CO¹³⁺ at a bond length of 0.5, lowest π state: a lower bound from the local energy, built term by term

An electron moves around two fixed nuclei on the z axis: A, of charge 8, at z = −0.25, and B, of charge 6, at z = 0.25. Its distances are a from A and b from B. E is the lowest level with angular momentum 1 about the z axis. In atomic units, without the constant Coulomb energy between A and B,
  H = −∇²/2 + V, with V = −8/a − 6/b.
A large variational calculation gives E ≈ −18.1710 (computed), and the continuum for this symmetry starts at 0. The task is to prove a lower bound without a basis set.

Use the prolate spheroidal coordinates λ = 2(a + b) and μ = 2(a − b), and let p = λ² − μ², so that λ ≥ 1, −1 ≤ μ ≤ 1 and V = 8μ/p − 56λ/p. The lowest state is unique and has no nodes beyond those that its symmetry forces, so it is χ times a function of λ and μ, where χ = x + iy. As ∇²χ = 0, ∇²(χf) = χΔf, where Δf = ∇²f + 2∇χ·∇f/χ. Then
  |∇λ|² = 16(λ² − 1)/p, |∇μ|² = 16(1 − μ²)/p, ∇λ·∇μ = 0, Δλ = 64λ/p, Δμ = −64μ/p.

The local energy of φ = χ exp(−S) is
  W = Hφ/φ = V + ΔS/2 − |∇S|²/2.
For any state ψ of this form, integration by parts gives ⟨ψ|H − W|ψ⟩ = ∫|∇ψ − ψ∇φ/φ|²/2 ≥ 0, so E ≥ inf W (Barta's inequality). Here S must be finite inside the region. It may have cusps, but no kink across a surface, which would add a delta function to W. W is concave in the coefficients of S, so optimizing them is a convex problem with one constraint for each configuration, and only a few constraints are active. Adding a multiple of f to S changes W at the rate Δf/2 − ∇S·∇f. It can raise the best bound by at most its coefficient times the sum of these rates, weighted by the active constraints' Lagrange multipliers. Limits are for ε → 0⁺. Where W diverges, the constraint is that its leading coefficient is not negative, and the rates are those of that coefficient. The rates use the printed coefficients. Multipliers and optimized values are only computed. The multipliers add up to 1, apart from those where W diverges, and negligible ones are left out. “Proved” means that W ≥ the bound, with its denominators cleared, was verified rigorously for all configurations by Bernstein subdivision. Proved bounds are rounded down, and the gaps and their percentages come from the bounds and E as printed.

Start with S = αλ + βμ, for which
  W = −8α²(λ² − 1)/p − 8β²(1 − μ²)/p + 8(4α − 7)λ/p + 8(1 − 4β)μ/p.
With β = 0.25 and α = 1.75, E ≥ −24.5 is proved, which leaves a gap of 6.3 to the computed E.
At the optimum, the active constraints are:
  (1) λ = 3, μ = 1 (on the axis, 0.50 from B): W = −8α² + 12α − 4β − 20, multiplier 1
  (2) λ = 1, μ = ε − 1 (at A): εW → 16α + 16β − 32, multiplier 0.62
  (3) λ = 1 + ε, μ = 1 (at B): εW → 16α − 16β − 24, multiplier 0.37
Constraint (1) lies on μ = 1, where
  W = −8α² + 8(1 − 4β)/(λ² − 1) + 8(4α − 7)λ/(λ² − 1).

Each new term comes from a scan of simple ones, with constants sized from the variational wave function. Every candidate in turn is added, with all the coefficients roughly optimized, and one is picked by how much of the gap it closes, with a penalty for a long Δf. The other candidates shown are sampled afterwards, favouring those that gain, but leaving out any that beat it or nearly tie. Pairs of the candidates shown are tried too, though some may be skipped. A pair is kept only if it looks clearly better than those tried that include the term picked and have no tiny coefficient. The search also tries dropping a term that it added earlier, or changing any constant in it. These tries are reported only when they are adopted.

Round 1. About 30 candidates are tried for a term γf, including these:
  f = ln(4 − μ), Δf = (64μ/(4 − μ) − 16(1 − μ²)/(4 − μ)²)/p.
  f = ln(2 + λ + μ), Δf = (64(λ − μ)/(2 + λ + μ) + 16(μ² − λ²)/(2 + λ + μ)²)/p.
  f = μ³, Δf = 96(μ − 3μ³)/p.
  f = ln(4 + μ), Δf = (16(μ² − 1)/(4 + μ)² − 64μ/(4 + μ))/p.
With all the coefficients optimized again:
  f | rates at (1), (2), (3) | weighted sum | best γ | bound
  ln(4 − μ) | 1.3, −3.2, 5.3 | 1.3 | 8.4 | −18.5
  ln(2 + λ + μ) | −3.6, 16, 0 | 6.3 | no gain (meaning under about 1% of what is left to gain)
  μ³ | −12, 48, −48 | 0 | no gain
  ln(4 + μ) | −0.8, 5.3, −3.2 | 1.3 | 8.3 | −18.8
Keep ln(4 − μ), so that S = αλ + βμ + γ ln(4 − μ).
With γ = 8, β = 2.281 and α = 1.4, E ≥ −18.56 is proved, which leaves a gap of 0.39.
At the optimum, the active constraints are:
  (1) λ = 1.94, μ = 0.19 (0.44 from B): multiplier 0.84
  (2) λ = 1.94, μ = −1 (on the axis, 0.24 from A): multiplier 0.16
Constraint (2) lies on μ = −1, where
  W = −8α² + 8(20β − 4γ − 5)/(5(λ² − 1)) + 8(4α − 7)λ/(λ² − 1).

Round 2. About 25 candidates are tried for a term δf, including these:
  f = λ², Δf = 32(5λ² − 1)/p. It makes ε²W → −32δ² at λ = 1/ε + 1, μ = 0, so δ = 0.
  f = 1/(2 − μ), Δf = (32(1 − μ²)/(2 − μ)³ − 64μ/(2 − μ)²)/p.
  f = μ³.
  f = ln(5 + λ + μ), Δf = (64(λ − μ)/(5 + λ + μ) + 16(μ² − λ²)/(5 + λ + μ)²)/p.
  f = ln(5 + λ²), Δf = (32(5λ² − 1)/(5 + λ²) + 64(λ² − λ⁴)/(5 + λ²)²)/p.
  f = ln(2 + μ), Δf = (16(μ² − 1)/(2 + μ)² − 64μ/(2 + μ))/p.
  f = ln(20 + λ²), Δf = (32(5λ² − 1)/(20 + λ²) + 64(λ² − λ⁴)/(20 + λ²)²)/p.
With all the coefficients optimized again:
  f | rates at (1), (2) | weighted sum | best δ | bound
  1/(2 − μ) | −0.029, 1.3 | 0.18 | 0.38 | −18.48
  μ³ | 2.1, 35 | 7.4 | 0.017 | −18.50
  ln(5 + λ + μ) | −0.48, 1.7 | −0.13 | −0.82 | −18.49
  ln(5 + λ²) | 0.21, 0.29 | 0.22 | 0.52 | −18.45
  ln(2 + μ) | −1.52, 11.6 | 0.58 | 0.20 | −18.51
  ln(20 + λ²) | 0.35, 0.47 | 0.37 | 0.75 | −18.29
Keep ln(20 + λ²), so that S = αλ + βμ + γ ln(4 − μ) + δ ln(20 + λ²).
With δ = 0.76, γ = 8, β = 2.275 and α = 1.268, E ≥ −18.292 is proved, which leaves a gap of 0.12.
At the optimum, the active constraints are:
  (1) λ = 1.61, μ = 0.18 (0.36 from B): multiplier 0.59
  (2) λ = 3.2, μ = −1 (on the axis, 0.55 from A): multiplier 0.29
  (3) λ = 3.2, μ = 0.2 (0.75 from B): multiplier 0.07
  (4) λ = 1.6, μ = −1 (on the axis, 0.15 from A): multiplier 0.05

Round 3. Try other constants in the term ln(4 − μ), written as ln(1 + k − μ):
  k = 0.5: −18.840
  k = 1: −18.579
  k = 10: −18.223
Keep k = 10, so that S = αλ + βμ + γ ln(11 − μ) + δ ln(20 + λ²).
With δ = 0.77, γ = 55, β = 5.293 and α = 1.262, E ≥ −18.225 is proved, which leaves a gap of 0.054.
At the optimum, the active constraints are:
  (1) λ = 1.61, μ = −0.46 (0.29 from A): multiplier 0.49
  (2) λ = 3.2, μ = 0.6 (0.65 from B): multiplier 0.39
  (3) λ = 1.61, μ = 0.55 (0.27 from B): multiplier 0.12

Round 4. About 25 candidates are tried for a term ηf, including these:
  f = ln(λ² + μ²), Δf = 32(2 + 3λ² + 3μ²)/(λ² + μ²)².
  f = ln(0.5 + μ²), Δf = (32(1 − 5μ²)/(0.5 + μ²) + 64(μ⁴ − μ²)/(0.5 + μ²)²)/p.
  f = ln(0.1 + μ²), Δf = (32(1 − 5μ²)/(0.1 + μ²) + 64(μ⁴ − μ²)/(0.1 + μ²)²)/p.
  f = 1/(1.3 − μ), Δf = (32(1 − μ²)/(1.3 − μ)³ − 64μ/(1.3 − μ)²)/p.
The rates are left out, because not all their weighted sums are reliable.
With all the coefficients optimized again:
  f | best η | bound
  ln(λ² + μ²) | −0.015 | −18.221
  ln(0.5 + μ²) | −0.0082 | −18.206
  ln(0.1 + μ²) | −0.00089 | −18.213
  1/(1.3 − μ) | 0.0028 | −18.222
Keep ln(0.5 + μ²), so that S = αλ + βμ + γ ln(11 − μ) + δ ln(20 + λ²) + η ln(0.5 + μ²).
With η = −0.008, δ = 0.77, γ = 52, β = 5.0178 and α = 1.2609, E ≥ −18.207 is proved, which leaves a gap of 0.036.
At the optimum, the active constraints are:
  (1) λ = 3.16, μ = −0.13 (0.76 from A): multiplier 0.41
  (2) λ = 1.61, μ = −0.56 (0.26 from A): multiplier 0.27
  (3) λ = 1.61, μ = −0.13 (0.37 from A): multiplier 0.2
  (4) λ = 1.6, μ = 0.7 (0.23 from B): multiplier 0.12

Round 5. About 20 candidates are tried for a term ζf, including these:
  f = ln(2 + μ).
  f = ln(2 + λ²), Δf = (32(5λ² − 1)/(2 + λ²) + 64(λ² − λ⁴)/(2 + λ²)²)/p.
  f = ln(λ² + μ²).
  f = μ³.
  f = ln(2 − μ), Δf = (64μ/(2 − μ) − 16(1 − μ²)/(2 − μ)²)/p.
  f = 1/(2 − μ).
  f = μ²/(1 + λ), Δf = −32(6μ² − 1)/((1 + λ)(λ² − μ²)).
With all the coefficients optimized again:
  f | rates at (1), (2), (3), (4) | weighted sum | best ζ | bound
  ln(2 + μ) | −0.30, 2.5, −1.2, −4.2 | −0.19 | −0.065 | −18.200
  ln(2 + λ²) | −6.3, 4.8, 4.2, 5.4 | 0.20 | 0.067 | −18.197
  ln(λ² + μ²) | −7.8, 4.3, 6.6, 1.9 | −0.49 | no gain
  μ³ | −0.62, −3.1, −2.4, −7.4 | −2.5 | −0.0030 | −18.202
  ln(2 − μ) | −0.111, −2.44, −0.429, 7.03 | 0.053 | 0.071 | −18.203
  1/(2 − μ) | 0.13, 1.1, 0.52, −4.5 | −0.086 | −0.037 | −18.204
  μ²/(1 + λ) | 0.40, −0.57, 2.4, −4.5 | −0.050 | no gain
Keep ln(2 + λ²), so that S = αλ + βμ + γ ln(11 − μ) + δ ln(20 + λ²) + η ln(0.5 + μ²) + ζ ln(2 + λ²).
With ζ = 0.07, η = −0.008, δ = 0.9, γ = 52, β = 5.0179 and α = 1.1907, E ≥ −18.199 is proved, which leaves a gap of 0.028.
At the optimum, the active constraints are:
  (1) λ = 2.68, μ = −0.13 (0.64 from A): multiplier 0.54
  (2) λ = 1.48, μ = −0.56 (0.23 from A): multiplier 0.2
  (3) λ = 1.47, μ = −0.13 (0.34 from A): multiplier 0.1
  (4) λ = 1.47, μ = 0.72 (0.19 from B): multiplier 0.09
  (5) λ = 2.68, μ = −0.56 (0.53 from A): multiplier 0.07

Round 6. About 19 candidates are tried for a term κf, including these:
  f = μ²/(1 + λ).
  f = ln(1.3 + μ), Δf = (16(μ² − 1)/(1.3 + μ)² − 64μ/(1.3 + μ))/p.
  f = 1/(2 − μ).
  f = ln(0.2 + μ²), Δf = (32(1 − 5μ²)/(0.2 + μ²) + 64(μ⁴ − μ²)/(0.2 + μ²)²)/p.
  f = ln(2 + μ).
  f = μ⁵, Δf = 320(μ³ − 2μ⁵)/p.
With all the coefficients optimized again:
  f | rates at (1), (2), (3), (4), (5) | weighted sum | best κ | bound
  μ²/(1 + λ) | 0.62, −0.92, 3.0, −6.9, 0.17 | −0.16 | no gain
  ln(1.3 + μ) | −0.96, 3.4, −3.2, −7.4, 0.92 | −0.76 | −0.0082 | −18.1924
  1/(2 − μ) | 0.19, 1.3, 0.62, −6.2, 0.36 | −0.11 | −0.038 | −18.1953
  ln(0.2 + μ²) | 8.77, −16.6, 29.3, −30.5, −4.53 | 1.3 | 0.00059 | −18.1972
  ln(2 + μ) | −0.41, 3.1, −1.4, −5.4, 0.84 | −0.17 | −0.065 | −18.1915
  μ⁵ | −0.048, −7.1, −0.16, −1.0, −1.9 | −1.7 | −0.0025 | −18.1943
Keep ln(2 + μ), so that S = αλ + βμ + γ ln(11 − μ) + δ ln(20 + λ²) + η ln(0.5 + μ²) + ζ ln(2 + λ²) + κ ln(2 + μ).
With κ = −0.07, ζ = 0.07, η = −0.005, δ = 0.9, γ = 55.44, β = 5.3661 and α = 1.1903, E ≥ −18.193 is proved, which leaves a gap of 0.022.

So far, S = 1.1903λ + 5.3661μ + 55.44 ln(11 − μ) + 0.9 ln(20 + λ²) − 0.005 ln(0.5 + μ²) + 0.07 ln(2 + λ²) − 0.07 ln(2 + μ)
gives E ≥ −18.193. The gap is 0.35% of the first one, and 0.12% of the binding energy. Optimized, all the terms give −18.192, and leaving out one that was added earlier would give:
  without ln(11 − μ): −18.63
  without ln(20 + λ²): −18.350
  without ln(0.5 + μ²): −18.201
  without ln(2 + λ²): −18.200

The search went further. Those steps are left out, as each gained little or was not proved, but they did lead to a better bound. The best one proved is E ≥ −18.1893, which leaves a gap of 0.018, and comes from
  S = 1.1885λ + 5.5543μ + 57.52 ln(11 − μ) + 0.91 ln(20 + λ²) − 0.0037 ln(0.5 + μ²) + 0.07 ln(2 + λ²) − 0.09 ln(2 + μ) − 0.015 ln(1.3 − μ).